A conformal image of the disc, of degree 6

The region is the image of |z| < 1 under f = z + z²/8 + z³/12 + z⁴/16 + z⁵/20 + z⁶/24. Bound the lowest eigenvalue λ of the continuum −∇² with a hard wall.

Bounds are rounded outwards (lower ones down, upper ones up). Gaps and percentages come from the printed bounds.

Here f′ = 1 + z/4 + z²/4 + z³/4 + z⁴/4 + z⁵/4. As (1 − z)f′ = 1 − 3z/4 − z⁶/4 has a positive real part, f is close-to-convex and so one-to-one (Kaplan). Pulled back to the disc, with z = r exp(iθ), the problem is −∇²ψ = λ|f′|²ψ. The area is π(1 + 1/32 + 1/48 + 1/64 + 1/80 + 1/96) ≤ 1.09063π, so with j = 2.4048255…, Faber–Krahn gives λ ≥ j²/1.09063 ≥ 5.302. The trial state 1 − r² gives λ ≤ 1/(1/6 + 1/384 + 1/960 + 1/1920 + 1/3360 + 1/5376) ≤ 5.838. The torsion function solves −∇²w₁ = |f′|² term by term:

source | term of w₁ | ∫source×w₁/π
1 | (1 − r²)/4 | 117/896
r²/16 | (1 − r⁴)/256 | 0.00274
r⁴/16 | (1 − r⁶)/576 | 0.00138
r⁶/16 | (1 − r⁸)/1024 | 0.00083
r⁸/16 | (1 − r¹⁰)/1600 | 0.00056
r¹⁰/16 | (1 − r¹²)/2304 | 0.00040
r/2 × cos θ | (r − r³)/16 × cos θ | 3/896
r³/8 × cos θ | (r − r⁵)/192 × cos θ | 0.00043
r⁵/8 × cos θ | (r − r⁷)/384 × cos θ | 0.00026
r⁷/8 × cos θ | (r − r⁹)/640 × cos θ | 0.00018
r⁹/8 × cos θ | (r − r¹¹)/960 × cos θ | 0.00013
r²/2 × cos 2θ | (r² − r⁴)/24 × cos 2θ | 0.00115
r⁴/8 × cos 2θ | (r² − r⁶)/256 × cos 2θ | 0.00017
r⁶/8 × cos 2θ | (r² − r⁸)/480 × cos 2θ | 0.00012
r⁸/8 × cos 2θ | (r² − r¹⁰)/768 × cos 2θ | 0.00008
r³/2 × cos 3θ | (r³ − r⁵)/32 × cos 3θ | 0.00050
r⁵/8 × cos 3θ | (r³ − r⁷)/320 × cos 3θ | 0.00008
r⁷/8 × cos 3θ | (r³ − r⁹)/576 × cos 3θ | 0.00006
r⁴/2 × cos 4θ | (r⁴ − r⁶)/40 × cos 4θ | 0.00025
r⁶/8 × cos 4θ | (r⁴ − r⁸)/384 × cos 4θ | 0.00004
r⁵/2 × cos 5θ | (r⁵ − r⁷)/48 × cos 5θ | 1/8064

The last column adds up to m₁ ≤ 0.14342. The disc with the same torsional rigidity πm₁ has a lower level (Kohler-Jobin), so λ ≥ j²/√(8m₁) ≥ 5.3990. Iterate −∇²wₙ₊₁ = |f′|²wₙ exactly, with mₙ = ∫|f′|²wₙ/π and m₀ = area/π. Then wₙ has the energy m₂ₙ₋₁/m₂ₙ, an upper bound, and the variance m₂ₙ₋₂/m₂ₙ − (m₂ₙ₋₁/m₂ₙ)². From below, Payne–Rayner's (∫ψ)² ≥ (4π/λ)∫ψ² gives λ²ⁿ⁺¹ ≥ 4/m₂ₙ, and Temple can use λ₂ ≥ 10.6, twice Faber–Krahn's bound (Krahn–Szegő).

n | m₂ₙ₋₁ | m₂ₙ | variance | Payne–Rayner | Temple | upper | Temple's gap/upper | time so far
1 | 0.1434102 | 0.02521170 | 10.903 | 5.4135 | 3.468 | 5.689 | 39% | 4 ms
2 | 0.004576495 | 0.0008352635 | 0.164 | 5.4456 | 5.447 | 5.480 | 0.60% | 20 ms
3 | 0.0001526059 | 2.788777×10⁻⁵ | 0.0065 | 5.4533 | 5.4708 | 5.47215 | 0.025% | 70 ms

The best mixtures of the first two, three and four iterates put λ in [5.457, 5.474], [5.471739, 5.471823] and [5.471809, 5.471811]. Against the last upper bound, Faber–Krahn is 3.1% too low, and Kohler-Jobin 1.3%.